CO₄³⁷⁺ as a trigonal bipyramid: a two-sided bound from Temple's inequality, with the next level bounded by Sturmians

An electron moves around these fixed nuclei, with positions (x, y, z) in bohr:
  1: charge 6 at (0.209, 0, 0)
  2: charge 8 at (−0.068, 0.16, 0)
  3: charge 8 at (−0.068, −0.16, 0)
  4: charge 8 at (0.024, 0, 0.262)
  5: charge 8 at (0.024, 0, −0.262)
E is the ground-state energy. In atomic units, without the constant repulsion between the nuclei, H = −∇²/2 + V, where V is the sum over the nuclei of −(charge)/(distance from the nucleus). Write Δ for ∇².
A variational calculation with many Gaussians gives E ≈ −142.30 (computed). It guides the search, but the proof does not rely on it. The task is to bound E from both sides, without a basis set. Proved bounds are rounded outwards at each step, and the window comes from the printed bounds.

Let E₁ be the next level among states that are even in y and z, as the lowest one is. On these states (H − E)(H − E₁) ≥ 0, as no level lies between. For a trial state with mean ⟨H⟩ < E₁ and variance σ² = ⟨H²⟩ − ⟨H⟩², that gives
  ⟨H⟩ − σ²/(E₁ − ⟨H⟩) ≤ E ≤ ⟨H⟩ (Temple's inequality).
E₁ may be replaced by a proved lower bound that is still above ⟨H⟩, but not by a variational estimate, which is too high. So first bound E₁ from below.

Let T = (k² − ∇²)/2. By the Birman–Schwinger principle, H has as many levels below −k²/2 as −kT⁻¹V has eigenvalues above k. For one nucleus of charge Z, that operator's eigenvalues are Z/n, and its eigenfunctions are the Sturmians of shell n, which are hydrogen-like orbitals that all have the exponent k. Keep the shells n ≤ N on each nucleus, and raise its other eigenvalues to Z/(N + 1). In the inner product ⟨f|T|g⟩, that gives
  −kT⁻¹V ≤ C + F,
where the number C is the sum of Z/(N + 1) over the nuclei, and F is the sum of Z(1/n − 1/(N + 1)) times the projection on each shell that is kept. F has finite rank, so its eigenvalues are those of a small matrix of the Sturmians' overlaps. These are polynomials times exponentials, such as (1 + kR) exp(−kR) for two 1s Sturmians a distance R apart. If C plus F's second largest eigenvalue on these states is at most k, then E₁ ≥ −k²/2. Each step tries one more shell on each group of nuclei, up to N = 3, and keeps the best if it gains enough. Here are the smallest such k, rounded up, as shells are added, where N is listed for the groups of nuclei {1}, {2, 3} and {4, 5}:
  N | size of the matrix | C | k | F's two largest eigenvalues | −k²/2, rounded down
  1, 1, 1 | 3 | 19.000 | 23 | 4.055, 3.967 | −265
  2, 1, 1 | 5 | 18.000 | 22 | 4.108, 3.973 | −242
  1, 2, 1 | 6 | 16.333 | 20.4 | 5.411, 4.017 | −209 (kept)
  1, 1, 2 | 6 | 16.333 | 20.4 | 5.345, 4.066 | −209
  2, 2, 1 | 8 | 15.333 | 19.5 | 5.460, 4.115 | −191
  1, 3, 1 | 12 | 15.000 | 19.2 | 6.196, 4.188 | −185
  1, 2, 2 | 9 | 13.667 | 18.9 | 5.653, 5.220 | −179 (kept)
  2, 2, 2 | 11 | 12.667 | 17.9 | 5.860, 5.190 | −161
  1, 3, 2 | 15 | 12.333 | 17.8 | 6.556, 5.428 | −159 (kept)
  1, 2, 3 | 15 | 12.333 | 18 | 6.288, 5.610 | −162
  2, 3, 2 | 17 | 11.333 | 16.8 | 6.965, 5.457 | −142 (kept)
  1, 3, 3 | 21 | 11.000 | 17 | 7.313, 5.934 | −145
  3, 3, 2 | 21 | 10.833 | 16.4 | 7.396, 5.510 | −135
  2, 3, 3 | 23 | 10.000 | 16 | 7.996, 5.929 | −128 (kept)
  3, 3, 3 | 27 | 9.500 | 15.5 | 8.633, 5.970 | −121 (kept)
At k = 15.5, the condition was verified in interval arithmetic, which proves E₁ ≥ −121.

Terms that are alike share a coefficient, and are written as sums:
  Σ is over all the nuclei
  Σ_A is over nucleus 1
  Σ_B is over nuclei 2 and 3
  Σ_C is over nuclei 4 and 5
  Σ_K is over the pairs (1, 2) and (1, 3), 0.32 apart
  Σ_L is over the pairs (1, 4) and (1, 5), 0.32 apart
  Σ_M is over the pair (2, 3), 0.32 apart
  Σ_N is over the pairs (2, 4), (2, 5), (3, 4) and (3, 5), 0.32 apart
  Σ_T is over the triple (1, 2, 3)
  Σ_U is over the triples (1, 2, 4), (1, 2, 5), (1, 3, 4) and (1, 3, 5)
Inside a sum, a, b and d are the electron's distances from the first, second and third nucleus. So |∇a| = 1 and Δa = 2/a, and c = ∇a·∇b is the cosine of the angle between the directions to the two nuclei. Also r² = x² + y² + z².

Now take ψ = P, with P a combination of Slater-like functions, so that Hψ = VP − ΔP/2. The variance is the mean square of Hψ/ψ − ⟨H⟩, the deviation of the local energy. The tables of regions show where that is large, but do not steer the search. Each round scans a fixed list of functions, with exponents and constants sized from the variational calculation, skipping any that are nearly combinations of those in use. Of the candidates that do not raise ⟨H⟩ too far, it keeps the one that gives the least σ². The others shown are sampled afterwards, favouring a low σ² or ⟨H⟩ but leaving out near-ties with the one kept. These rounds are only computed, and the last state is then treated rigorously.

Using the computed E, draw an exponent at random near 0.9√(−2E), and round it. Start with equal orbitals on all the nuclei, P = Σ(exp(−15a)).
Then ⟨H⟩ ≈ −119.87 and σ² ≈ 9600. As ⟨H⟩ is above −121, this gives no lower bound yet.

Round 1. The variance comes from these regions:
  region | probability | share of σ² | mean deviation there
  within 0.1 of nucleus 1 | 10% | 27% | 70
  within 0.1 of nucleus 2 or 3 | 20% | 28% | 36
  within 0.1 of nucleus 4 or 5 | 19% | 31% | 50
  elsewhere | 51% | 14% | −46
Some of the candidates have these Laplacians:
  f = Σ_K((a + b) exp(−7.5a − 7.5b)), Δf = Σ_K((2/a − 15(a + b)/a + 2/b − 15(a + b)/b − 30(1 + c) + 112.5(1 + c)(a + b)) exp(−7.5a − 7.5b)).
  f = Σ_N((a + b) exp(−7.5a − 7.5b)), Δf = Σ_N((2/a − 15(a + b)/a + 2/b − 15(a + b)/b − 30(1 + c) + 112.5(1 + c)(a + b)) exp(−7.5a − 7.5b)).
  f = y² exp(−15√(0.03 + r²))/(0.03 + r²), Δf = (2/(0.03 + r²) − 105y²/((0.03 + r²)√(0.03 + r²)) − 14y²/(0.03 + r²)² + 225r²y²/(0.03 + r²)² + 75r²y²/((0.03 + r²)²√(0.03 + r²)) + 8r²y²/(0.03 + r²)³) exp(−15√(0.03 + r²)).
  f = Σ_A(exp(−40a)), Δf = Σ_A((1600 − 80/a) exp(−40a)).
With the coefficients that minimize σ² for each of the 90 candidates, the results include:
  function | its coefficient | ⟨H⟩ | σ²
  Σ_K((a + b) exp(−7.5a − 7.5b)) | 53 | −137.19 | 281
  Σ_N((a + b) exp(−7.5a − 7.5b)) | 26 | −139.57 | 206
  y² exp(−15√(0.03 + r²))/(0.03 + r²) | 58 | −121.39 | 4690
  Σ_A(exp(−40a)) | −0.34 | −121.60 | 7700
Keep Σ_N((a + b) exp(−7.5a − 7.5b)). Rounded, P = Σ(exp(−15a)) + 30 Σ_N((a + b) exp(−7.5a − 7.5b)).
Then ⟨H⟩ ≈ −139.5 and σ² ≈ 210. Temple's correction is about 210/19 ≈ 11.

Round 2. The variance comes from these regions:
  region | probability | share of σ² | mean deviation there
  within 0.1 of nucleus 1 | 2% | 12% | −16
  within 0.1 of nucleus 2 or 3 | 12% | 22% | −15
  within 0.1 of nucleus 4 or 5 | 10% | 3% | 4
  in between | 74% | 60% | 2
  over 0.3 from every nucleus | 2% | 3% | 19
Some of the candidates have these Laplacians:
  f = exp(−15√(0.1 + r²)), Δf = (225r²/(0.1 + r²) + 15r²/((0.1 + r²)√(0.1 + r²)) − 45/√(0.1 + r²)) exp(−15√(0.1 + r²)).
  f = Σ_B(exp(−15a)/(0.2 + a)), Δf = Σ_B((−30/(a(0.2 + a)) + 225/(0.2 + a) − 2/(a(0.2 + a)²) + 30/(0.2 + a)² + 2/(0.2 + a)³) exp(−15a)).
  f = Σ_K(exp(−3a − 12b)), Δf = Σ_K((−6/a − 24/b + 153 + 72c) exp(−3a − 12b)).
  f = Σ_K(exp(−7.5a − 7.5b)), Δf = Σ_K((−15/a − 15/b + 112.5(1 + c)) exp(−7.5a − 7.5b)).
With the coefficients that minimize σ² for each of the 89 candidates, the results include:
  function | its coefficient | ⟨H⟩ | σ²
  Σ_U(exp(−5a − 5b − 5d)) | 8.4 | −141.16 | 99.2
  exp(−15√(0.1 + r²)) | 120 | −141.37 | 139
  Σ_B(exp(−15a)/(0.2 + a)) | 0.084 | −139.68 | 188
  Σ_K(exp(−3a − 12b)) | 4.4 | −140.51 | 138
  Σ_K(exp(−7.5a − 7.5b)) | 7.2 | −141.16 | 139
Keep Σ_U(exp(−5a − 5b − 5d)). Rounded, P = Σ(exp(−15a)) + 16 Σ_N((a + b) exp(−7.5a − 7.5b)) + 8 Σ_U(exp(−5a − 5b − 5d)).
Then ⟨H⟩ ≈ −141.2 and σ² ≈ 99. Temple's correction is about 99/20 ≈ 5.0.

Round 3. The variance comes from these regions:
  region | probability | share of σ² | mean deviation there
  within 0.1 of nucleus 1 | 5% | 23% | 8
  within 0.1 of nucleus 2 or 3 | 11% | 36% | −16
  within 0.1 of nucleus 4 or 5 | 8% | 2% | 3.2
  in between | 75% | 37% | 1
  over 0.3 from every nucleus | 1% | 2% | 13
Some of the candidates have these Laplacians:
  f = Σ_M(exp(−10a − 10b)), Δf = Σ_M((−20/a − 20/b + 200 + 200c) exp(−10a − 10b)).
  f = Σ_L(exp(−15b)/(0.2 + a)), Δf = Σ_L((−30/(b(0.2 + a)) + 225/(0.2 + a) − 2/(a(0.2 + a)²) + 30c/(0.2 + a)² + 2/(0.2 + a)³) exp(−15b)).
  f = Σ_M(exp(−7.5a − 7.5b)), Δf = Σ_M((−15/a − 15/b + 112.5(1 + c)) exp(−7.5a − 7.5b)).
  f = Σ_L(exp(−15a − 7.5b)), Δf = Σ_L((−30/a − 15/b + 281.25 + 225c) exp(−15a − 7.5b)).
With the coefficients that minimize σ² for each of the 88 candidates, the results include:
  function | its coefficient | ⟨H⟩ | σ²
  Σ_M(exp(−10a − 10b)) | 19 | −141.92 | 48.3
  Σ_L(exp(−15b)/(0.2 + a)) | no gain (meaning under about 1%)
  Σ_M(exp(−7.5a − 7.5b)) | 12 | −142.07 | 41.7
  Σ_L(exp(−15a − 7.5b)) | −3.4 | −141.31 | 67.8
Keep Σ_M(exp(−7.5a − 7.5b)). Rounded, P = Σ(exp(−15a)) + 13 Σ_N((a + b) exp(−7.5a − 7.5b)) + 8 Σ_U(exp(−5a − 5b − 5d)) + 10 Σ_M(exp(−7.5a − 7.5b)).
Then ⟨H⟩ ≈ −142.0 and σ² ≈ 43. Temple's correction is about 43/21 ≈ 2.0.

Round 4. The variance comes from these regions:
  region | probability | share of σ² | mean deviation there
  within 0.1 of nucleus 1 | 4% | 42% | 7
  within 0.1 of nucleus 2 or 3 | 14% | 32% | −8
  within 0.1 of nucleus 4 or 5 | 7% | 2% | −1.1
  in between | 74% | 22% | 1.1
  over 0.3 from every nucleus | 1% | 2% | 10
Some of the candidates have these Laplacians:
  f = Σ_A(exp(−15a)/(0.5 + a)), Δf = Σ_A((−30/(a(0.5 + a)) + 225/(0.5 + a) − 2/(a(0.5 + a)²) + 30/(0.5 + a)² + 2/(0.5 + a)³) exp(−15a)).
  f = Σ_C(a exp(−40a)), Δf = Σ_C((2/a − 160 + 1600a) exp(−40a)).
  f = Σ_K(exp(−15a)/(0.2 + b)), Δf = Σ_K((−30/(a(0.2 + b)) + 225/(0.2 + b) − 2/(b(0.2 + b)²) + 30c/(0.2 + b)² + 2/(0.2 + b)³) exp(−15a)).
  f = Σ_N((a − b) exp(−15a)), Δf = Σ_N((2/a − 2/b − 60 + 30b/a + 225a − 225b + 30c) exp(−15a)).
  f = Σ_N(exp(−12a − 3b)), Δf = Σ_N((−24/a − 6/b + 153 + 72c) exp(−12a − 3b)).
With the coefficients that minimize σ² for each of the 87 candidates, the results include:
  function | its coefficient | ⟨H⟩ | σ²
  Σ_A(exp(−15a)/(0.5 + a)) | −0.25 | −142.12 | 21.8
  Σ_C(a exp(−40a)) | 1.1 | −142.07 | 41.3
  Σ_L(exp(−15a − 7.5b)) | −3.1 | −142.13 | 20.7
  Σ_K(exp(−15a)/(0.2 + b)) | −0.15 | −142.12 | 22.0
  Σ_N((a − b) exp(−15a)) | −0.69 | −142.13 | 30.4
  Σ_N(exp(−12a − 3b)) | 1.5 | −142.21 | 21.8
Keep Σ_L(exp(−15a − 7.5b)). Rounded, P = Σ(exp(−15a)) + 10 Σ_N((a + b) exp(−7.5a − 7.5b)) + 8 Σ_U(exp(−5a − 5b − 5d)) + 9 Σ_M(exp(−7.5a − 7.5b)) − 3 Σ_L(exp(−15a − 7.5b)).
Then ⟨H⟩ ≈ −142.12 and σ² ≈ 21. Temple's correction is about 21/21 ≈ 1.0.

Round 5. The variance comes from these regions:
  region | probability | share of σ² | mean deviation there
  within 0.1 of nucleus 1 | 4% | 4% | −1.6
  within 0.1 of nucleus 2 or 3 | 14% | 43% | −6
  within 0.1 of nucleus 4 or 5 | 7% | 14% | 1
  in between | 74% | 35% | 1.1
  over 0.3 from every nucleus | 1% | 4% | 9
Some of the candidates have these Laplacians:
  f = Σ_K((a + b)² exp(−7.5a − 7.5b)), Δf = Σ_K((4(a + b)/a − 15(a + b)²/a + 4(a + b)/b − 15(a + b)²/b + 4(1 + c) − 60(1 + c)(a + b) + 112.5(1 + c)(a + b)²) exp(−7.5a − 7.5b)).
  f = Σ_B(a³ exp(−15a)), Δf = Σ_B((12a − 120a² + 225a³) exp(−15a)).
With the coefficients that minimize σ² for each of the 86 candidates, the results include:
  function | its coefficient | ⟨H⟩ | σ²
  Σ_K(exp(−7.5a − 7.5b)) | 1.3 | −142.148 | 19.7
  Σ_N(exp(−12a − 3b)) | 0.81 | −142.217 | 12.9
  Σ_T(abd exp(−5a − 5b − 5d)) | −350 | −142.148 | 15.0
  Σ_K((a + b)² exp(−7.5a − 7.5b)) | −2.7 | −142.128 | 20.5
  Σ_B(a³ exp(−15a)) | −85 | −142.153 | 15.9
Keep Σ_N(exp(−12a − 3b)). Rounded, P = Σ(exp(−15a)) + 12 Σ_N((a + b) exp(−7.5a − 7.5b)) + 9 Σ_U(exp(−5a − 5b − 5d)) + 9 Σ_M(exp(−7.5a − 7.5b)) − 3 Σ_L(exp(−15a − 7.5b)) + 0.8 Σ_N(exp(−12a − 3b)).
Then ⟨H⟩ ≈ −142.21 and σ² ≈ 13. Temple's correction is about 13/21 ≈ 0.62.

Round 6. The variance comes from these regions:
  region | probability | share of σ² | mean deviation there
  within 0.1 of nucleus 1 | 3% | 7% | −4
  within 0.1 of nucleus 2 or 3 | 15% | 35% | −3
  within 0.1 of nucleus 4 or 5 | 7% | 7% | −2.3
  in between | 74% | 45% | 0.8
  over 0.3 from every nucleus | 1% | 6% | 9
Some of the candidates have these Laplacians:
  f = Σ_B(exp(−15a)), Δf = Σ_B((225 − 30/a) exp(−15a)).
  f = Σ_N(exp(−15a)/(0.2 + b)), Δf = Σ_N((−30/(a(0.2 + b)) + 225/(0.2 + b) − 2/(b(0.2 + b)²) + 30c/(0.2 + b)² + 2/(0.2 + b)³) exp(−15a)).
With the coefficients that minimize σ² for each of the 85 candidates, the results include:
  function | its coefficient | ⟨H⟩ | σ²
  Σ_M(exp(−15b)/(0.2 + a) + exp(−15a)/(0.2 + b)) | −0.62 | −142.266 | 6.99
  Σ_B(exp(−15a)) | −0.94 | −142.248 | 9.76
  Σ_N(exp(−15a)/(0.2 + b)) | −0.36 | −142.261 | 7.66
  Σ_N((a − b) exp(−15a)) | 0.71 | −142.247 | 9.77
Keep Σ_M(exp(−15b)/(0.2 + a) + exp(−15a)/(0.2 + b)). Rounded, P = Σ(exp(−15a)) + 8 Σ_N((a + b) exp(−7.5a − 7.5b)) + 9 Σ_U(exp(−5a − 5b − 5d)) + 10 Σ_M(exp(−7.5a − 7.5b)) − 3 Σ_L(exp(−15a − 7.5b)) + 2.7 Σ_N(exp(−12a − 3b)) − 0.62 Σ_M(exp(−15b)/(0.2 + a) + exp(−15a)/(0.2 + b)).
Then ⟨H⟩ ≈ −142.27 and σ² ≈ 7.1. Temple's correction is about 7.1/21 ≈ 0.34.

Round 7. The variance comes from these regions:
  region | probability | share of σ² | mean deviation there
  within 0.1 of nucleus 1 | 3% | 10% | −3.5
  within 0.1 of nucleus 2 or 3 | 16% | 18% | within ±0.05
  within 0.1 of nucleus 4 or 5 | 6% | 28% | −4
  in between | 74% | 39% | 0.4
  over 0.3 from every nucleus | 1% | 5% | 7
Some of the candidates have these Laplacians:
  f = Σ_N((b² − a²) exp(−40b)), Δf = Σ_N((80a²/b − 240b − 1600a² + 160ac + 1600b²) exp(−40b)).
  f = Σ_N((b² − a²) exp(−20b)), Δf = Σ_N((40a²/b − 120b − 400a² + 80ac + 400b²) exp(−20b)).
  f = Σ_L(exp(−15b)/(0.5 + a)), Δf = Σ_L((−30/(b(0.5 + a)) + 225/(0.5 + a) − 2/(a(0.5 + a)²) + 30c/(0.5 + a)² + 2/(0.5 + a)³) exp(−15b)).
  f = Σ_K((b² − a²) exp(−20b)), Δf = Σ_K((40a²/b − 120b − 400a² + 80ac + 400b²) exp(−20b)).
  f = Σ_L(a exp(−15b)), Δf = Σ_L((2/a − 30a/b + 225a − 30c) exp(−15b)).
With the coefficients that minimize σ² for each of the 84 candidates, the results include:
  function | its coefficient | ⟨H⟩ | σ²
  Σ_N((b² − a²) exp(−40b)) | 0.37 | −142.275 | 5.28
  Σ_A(exp(−15a)/(0.5 + a)) | −0.074 | −142.266 | 6.84
  Σ_N((b² − a²) exp(−20b)) | 0.91 | −142.275 | 5.50
  Σ_L(exp(−15b)/(0.5 + a)) | no gain
  Σ_K((b² − a²) exp(−20b)) | −2.4 | −142.269 | 6.08
  Σ_L(a exp(−15b)) | −0.31 | −142.267 | 6.86
Keep Σ_N((b² − a²) exp(−40b)). Rounded, P = Σ(exp(−15a)) + 6 Σ_N((a + b) exp(−7.5a − 7.5b)) + 8 Σ_U(exp(−5a − 5b − 5d)) + 9 Σ_M(exp(−7.5a − 7.5b)) − 3.2 Σ_L(exp(−15a − 7.5b)) + 2.3 Σ_N(exp(−12a − 3b)) − 0.6 Σ_M(exp(−15b)/(0.2 + a) + exp(−15a)/(0.2 + b)) + 0.37 Σ_N((b² − a²) exp(−40b)).
Then ⟨H⟩ ≈ −142.28 and σ² ≈ 5.4. Temple's correction is about 5.4/21 ≈ 0.26.
One more round still finds a gain, but only seven rounds were planned, so stop here.

For the last state kept, integration with interval arithmetic on boxes, with separate bounds at the nuclei and far away, gives −142.300 ≤ ⟨H⟩ ≤ −142.253 and σ² ≤ 5.54. Temple's correction is at most 5.54/21.2 ≤ 0.262, which proves −142.562 ≤ E ≤ −142.253, a window of 0.31.